Order of two Bloch levels at Γ in a body-centred cubic lattice with space group Ia3̄d

A particle in the infinite continuum has H = −∇² + V, with

V = 3 C₁ − 2 C₂
C₁ = sin 2x cos y sin z + cyclic
C₂ = cos(2x + 2y) + cos(2x − 2y) + cyclic

Lengths are in units of a/2π and energies of (2πħ/a)²/2m, for a cube of side a. Reciprocal vectors G = (h, j, l) have integer entries with h + j + l even, and |G|² = h² + j² + l².

At Bloch vector k = (0, 0, 0), sector A is even under (x, y, z) → (x, y + π, −z), and odd under (−z + π/2, y + π/2, −x + 3π/2) and (x + π, −y, z). Sector B is even under (−y + 3π/2, −x + π/2, z + π/2) and (x, y + π, −z), and odd under (−x, y, z + π). Bound their lowest levels, E_A and E_B, and Δ = E_B − E_A. “+ cyclic” adds the two images, under x → y → z → x, of all the terms before it in its sum.

Bounds are rounded outwards (lower ones down, upper ones up), and each term in a sum's upper bound is rounded up. Percentages and bounds on Δ come from the printed numbers.

Term by term V ≥ −(3×3 + 2×6) = −21, and subdividing the cell proves V ≥ v = −12.1.

Sector A has symmetrized waves of kinetic energy 2, 4, 6, …, of which nine are needed.

function | kinetic energy t | mean square
f₁ = sin x cos z | 2 | 1/4
f₂ = sin 2y | 4 | 1/2
f₃ = sin 2x sin y sin z + cos x cos y sin 2z | 6 | 1/4
f₄ = cos 2x sin 2y − sin 2y cos 2z | 8 | 1/2
f₅ = sin 3x cos z − sin x cos 3z | 10 | 1/2
f₆ = cos 2x sin 2y cos 2z | 12 | 1/8
f₇ = sin 3x cos 2y cos z + sin x cos 2y cos 3z | 14 | 1/4
f₈ = cos 3x cos y sin 2z − sin 2x sin y sin 3z | 14 | 1/4
f₉ = sin 3x cos 3z | 18 | 1/4

C₁f₁ = (1/4) f₂ + (1/4) f₃ − (1/4) f₄ − (1/4) f₆ − (1/4) f₈
C₂f₁ = −(1/2) f₁ + (1/2) f₅ + f₇ + (1/2) f₉
Vf₁ = f₁ + 0.75 f₂ + 0.75 f₃ − 0.75 f₄ − f₅ − 0.75 f₆ − 2 f₇ − 0.75 f₈ − f₉

So f₁ has energy θ = 2 + 1 = 3, and squared couplings (after normalization) w₂ = 0.75²×2 = 1.125, w₃ = 0.75² = 0.5625, w₄ = 0.75²×2 = 1.125, w₅ = 1²×2 = 2, w₆ = 0.75²/2 = 0.28125, w₇ = 2² = 4, w₈ = 0.75² = 0.5625 and w₉ = 1² = 1. W = V − v is nonnegative with mean 13.1 in f₁, so Cauchy–Schwarz gives W ≥ |Wf₁⟩⟨Wf₁|/⟨f₁, Wf₁⟩ (Aronszajn). This rank-one term lifts the lowest level of −∇² + v from −10.1 to at least E, for any E between that and the next level, −8.1, at which Σ w/(t + v − E) ≤ 13.1²/(E + 10.1) − 13.1. At E = −8.12 the left side is 1.125/0.02 + 0.5625/2.02 + 1.125/4.02 + 2/6.02 + 0.28125/8.02 + 4.5625/10.02 + 1/14.02 ≤ 56.250 + 0.279 + 0.280 + 0.333 + 0.036 + 0.456 + 0.072 = 57.706 and the right is at least 73.571, so E_A ≥ −8.12. V averages 0 in f₂, so f₁ + u f₂ has energy (3 + 3 u + 8 u²)/(1 + 2 u²), and u = −0.45 gives E_A ≤ 2.33.

Sector B starts at t = 2, 6, 6, …, of which ten are needed.

function | t | mean square
g₁ = cos x cos z + sin y sin z | 2 | 1/2
g₂ = cos 2x sin y sin z − cos x cos 2y cos z | 6 | 1/4
g₃ = sin x cos y sin 2z | 6 | 1/8
g₄ = sin 2x sin 2y | 8 | 1/4
g₅ = cos 3x cos z − sin 3y sin z | 10 | 1/2
g₆ = cos x cos 3z − sin y sin 3z | 10 | 1/2
g₇ = cos 3x cos 2y cos z + cos 2x sin 3y sin z | 14 | 1/4
g₈ = sin 3x cos y sin 2z − sin x cos 3y sin 2z | 14 | 1/4
g₉ = cos 2x sin y sin 3z + cos x cos 2y cos 3z | 14 | 1/4
g₁₀ = cos 3x cos 3z + sin 3y sin 3z | 18 | 1/2

C₁g₁ = (1/4) g₁ + (1/4) g₂ + (1/2) g₃ + (1/2) g₄ − (1/4) g₆ + (1/4) g₈ + (1/4) g₉
C₂g₁ = (1/2) g₁ − 2 g₂ + (1/2) g₅ + (1/2) g₆ + g₇ + g₉ + (1/2) g₁₀
Vg₁ = −0.25 g₁ + 4.75 g₂ + 1.5 g₃ + 1.5 g₄ − g₅ − 1.75 g₆ − 2 g₇ + 0.75 g₈ − 1.25 g₉ − g₁₀

Here θ = 2 − 0.25 = 1.75, and w₂ = 4.75²/2 = 11.28125, w₃ = 1.5²/4 = 0.5625, w₄ = 1.5²/2 = 1.125, w₅ = 1² = 1, w₆ = 1.75² = 3.0625, w₇ = 2²/2 = 2, w₈ = 0.75²/2 = 0.28125, w₉ = 1.25²/2 = 0.78125 and w₁₀ = 1² = 1. Now W has mean 11.85, and E = −6.56 lies between −10.1 and −6.1. The sum is 11.84375/0.46 + 1.125/2.46 + 4.0625/4.46 + 3.0625/8.46 + 1/12.46 ≤ 25.748 + 0.458 + 0.911 + 0.362 + 0.081 = 27.560, against 11.85²/3.54 − 11.85 ≥ 27.817, so E_B ≥ −6.56. V averages −0.625 in g₂, so g₁ + u g₂ has energy (1.75 + 4.75 u + 2.6875 u²)/(1 + 0.5 u²), and u = −0.84 gives E_B ≤ −0.25.

So far −8.89 ≤ Δ ≤ 7.87, which leaves the order open. Now let P project on a sector's n functions of least kinetic energy, listed above or not. Ritz's upper bound ignores the rest. Schur's lower bound keeps the couplings to them, but lowers V to −12.1 among them. Aronszajn's lowers W = V + 12.1 ≥ 0 to WP(PWP)⁻¹PW, and also bounds the second level, which Temple's inequality needs.

sector | n | Ritz (upper) | Schur | Aronszajn | Temple | (upper − best lower)/splitting | time
A | 1 | 3.00 | −8.22 | −8.12 | no bound | 349% | 10 ms
A | 3 | 2.33 | −4.38 | −4.20 | no bound | 205% | 9 ms
A | 9 | 1.63 | 1.06 | 1.16 | −4.49 | 15% | 10 ms
A | 20 | 1.459 | 1.425 | 1.427 | 0.931 | 1.0% | 19 ms
A | 44 | 1.43744 | 1.43660 | 1.43663 | 1.41070 | 0.025% | 16 ms
A | 99 | 1.4367788 | 1.4367756 | 1.4367757 | 1.4365963 | 9.7×10⁻⁵% | 46 ms
B | 1 | 1.75 | −7.61 | −6.56 | no bound | 261% | 13 ms
B | 3 | −0.36 | −4.89 | −4.34 | no bound | 125% | 8 ms
B | 9 | −1.45 | −2.03 | −1.92 | −2.45 | 15% | 19 ms
B | 21 | −1.715 | −1.766 | −1.761 | −1.860 | 1.4% | 40 ms
B | 49 | −1.74875 | −1.74967 | −1.74962 | −1.75433 | 0.027% | 65 ms
B | 108 | −1.7494883 | −1.7494924 | −1.7494923 | −1.7495318 | 0.00013% | 64 ms

Hence −3.1862711 ≤ Δ ≤ −3.1862640, and B is lower. Among all the levels at this k (uncertified), E_A is shared by bands 11 to 13 and E_B is shared by bands 5 to 7.

First-order perturbation theory gives Δ = −1.25. Second order gives 3 − 1.125/2 − 0.5625/4 − 1.125/6 − 2/8 − 0.28125/10 − 4.5625/12 − 1/16 ≈ 1.389 for A, which is provably too low, by about 1.5% of |Δ|. For B it gives 1.75 − 11.84375/4 − 1.125/6 − 4.0625/8 − 3.0625/12 − 1/16 ≈ −2.224, which is provably too low, by about 15% of |Δ|.

Against E_A ≈ 1.437, at n = 9 the Ritz value, 1.624, is 0.187 too high and the Schur bound, 1.068, is 0.369 too low. The omitted part of the state has mean kinetic energy 20 and mean potential −2 (uncertified), where the bound assumes −12.1. Giving every omitted function the least of their kinetic energies, 18, makes the Schur bound 0.846, which multiplies its error by 1.6. Using the floor −21 instead makes the Schur bound −3.891, which multiplies its error by 14.